Three to six bosons with a Gaussian well and Coulomb repulsion in two dimensions: energy bounds

N bosons move in the two-dimensional continuum at zero total momentum, with H = Σpᵢ²/2m + Σv(rᵢⱼ) and
v(r) = −3 exp(−r²) + 0.15/r.
Units are ħ = m = 1. Bound the ground-state energy E for N = 3 to 6, and decide which clusters are stable.

Bounds and ranges are rounded outwards (lower ends down, upper ends up), with pair levels and h's gap to the continuum rounded down, and ⟨h⟩ and its terms up. Percentages come from the printed numbers, and those after ≤ are rounded up.

Pair bounds. E is at least the number of pairs times the lowest level of h = −a∇² + v. Dropping each pair's overall motion gives a = 1/(N − 1); the Hall–Post identity Σ(pᵢ − pⱼ)² = NΣpᵢ² − (Σpᵢ)² drops nothing and gives a = 2/N. From above, exp(−Σrᵢⱼ²/2Ns) gives each pair ⟨h⟩ = a/2s − 3/(1 + 2s) + 0.15 √(π/2)/√s. Percentages are gaps to the best upper bound, relative to its size.

N = 3. With a = 0.5, E ≥ 3 × (−0.7656) = −2.2968 (29%); with a ≈ 0.6667, E ≥ 3 × (−0.6011) = −1.8033 (1.7%, 0.02 s). At s = 0.537, E ≤ 3 × (0.6208 − 1.1899) = −1.7073; a function of Σrᵢⱼ² reaches −1.7628.

N = 4. With a ≈ 0.3333, E ≥ 6 × (−0.9879) = −5.9274 (31%); with a = 0.5, E ≥ 6 × (−0.7656) = −4.5936 (1.2%, 0.02 s). At s = 0.418, E ≤ 6 × (0.5981 − 1.3432) = −4.4706; a function of Σrᵢⱼ² reaches −4.5183.

N = 5. With a = 0.25, E ≥ 10 × (−1.1332) = −11.3320 (28%); with a = 0.4, E ≥ 10 × (−0.8901) = −8.9010 (0.91%, 0.02 s). At s = 0.352, E ≤ 10 × (0.5682 − 1.4436) = −8.7540; a function of Σrᵢⱼ² reaches −8.7943.

N = 6. With a = 0.2, E ≥ 15 × (−1.237) = −18.555 (26%); with a ≈ 0.3333, E ≥ 15 × (−0.988) = −14.820 (0.75%, 0.02 s). At s = 0.309, E ≤ 15 × (0.5394 − 1.5159) = −14.6475; a function of Σrᵢⱼ² reaches −14.6800.

Upper bounds from sums of K Gaussians exp(−Σcᵢⱼrᵢⱼ²), symmetrized as needed:
system | K | E ≤ | gap to the best lower bound | time
N = 3 | 1 | −1.707 | 5.4% | 0.02 s
N = 3 | 4 | −1.773 | 1.7% | 0.2 s
N = 3 | 12 | −1.773 | 1.7% | 0.4 s
N = 3 | 32 | −1.774 | 1.7% | 2.3 s
N = 4 | 1 | −4.470 | 2.7% | 0.02 s
N = 4 | 4 | −4.536 | 1.3% | 0.4 s
N = 4 | 10 | −4.537 | 1.2% | 1.5 s
N = 4 | 24 | −4.537 | 1.2% | 9.2 s
N = 5 | 1 | −8.755 | 1.7% | 0.03 s
N = 5 | 2 | −8.810 | 1.0% | 0.7 s
N = 5 | 6 | −8.820 | 0.92% | 6.3 s
N = 5 | 14 | −8.821 | 0.91% | 30 s
N = 6 | 1 | −14.64 | 1.2% | 0.2 s
N = 6 | 2 | −14.69 | 0.88% | 4.5 s
N = 6 | 4 | −14.71 | 0.75% | 35 s
N = 6 | 7 | −14.71 | 0.75% | 99 s
Temple's inequality is not used, as it needs ⟨H²⟩, which for this potential and these states diverges.

Uncertified moments, in h's lowest level / in the last trial state:
N | ⟨T⟩ | rms r | R: probability of r < R
3 | 1.719 / 1.760 | 1.143 / 1.103 | 0.33: 0.102 / 0.101; 0.85: 0.497 / 0.494; 2.1: 0.949 / 0.960
4 | 3.399 / 3.482 | 0.9726 / 0.9423 | 0.29: 0.098 / 0.098; 0.75: 0.499 / 0.495; 1.8: 0.954 / 0.966
5 | 5.474 / 5.583 | 0.8751 / 0.8536 | 0.27: 0.099 / 0.099; 0.69: 0.501 / 0.496; 1.6: 0.954 / 0.965
6 | 7.881 / 7.993 | 0.8106 / 0.7952 | 0.26: 0.102 / 0.104; 0.65: 0.504 / 0.499; 1.4: 0.943 / 0.951
Dividing ⟨h⟩'s excess by h's even-parity gap bounds the chance that a pair is outside that level: (−0.59133 + 0.6011)/0.6010 ≤ 1.7% for N = 3, (−0.75616 + 0.7656)/0.7655 ≤ 1.3% for N = 4, (−0.88210 + 0.8901)/0.8900 ≤ 0.90% for N = 5 and (−0.9806 + 0.988)/0.987 ≤ 0.75% for N = 6.

Results. Two particles have energy in [−0.37488, −0.37487]. For N = 3, −1.8033 ≤ E ≤ −1.774: it is 1.399 to 1.429 below its lowest break-up threshold. For N = 4, −4.5936 ≤ E ≤ −4.537: it is 2.733 to 2.820 below its lowest break-up threshold. For N = 5, −8.9010 ≤ E ≤ −8.821: it is 4.22 to 4.37 below its lowest break-up threshold. For N = 6, −14.820 ≤ E ≤ −14.71: it is 5.80 to 6.00 below its lowest break-up threshold.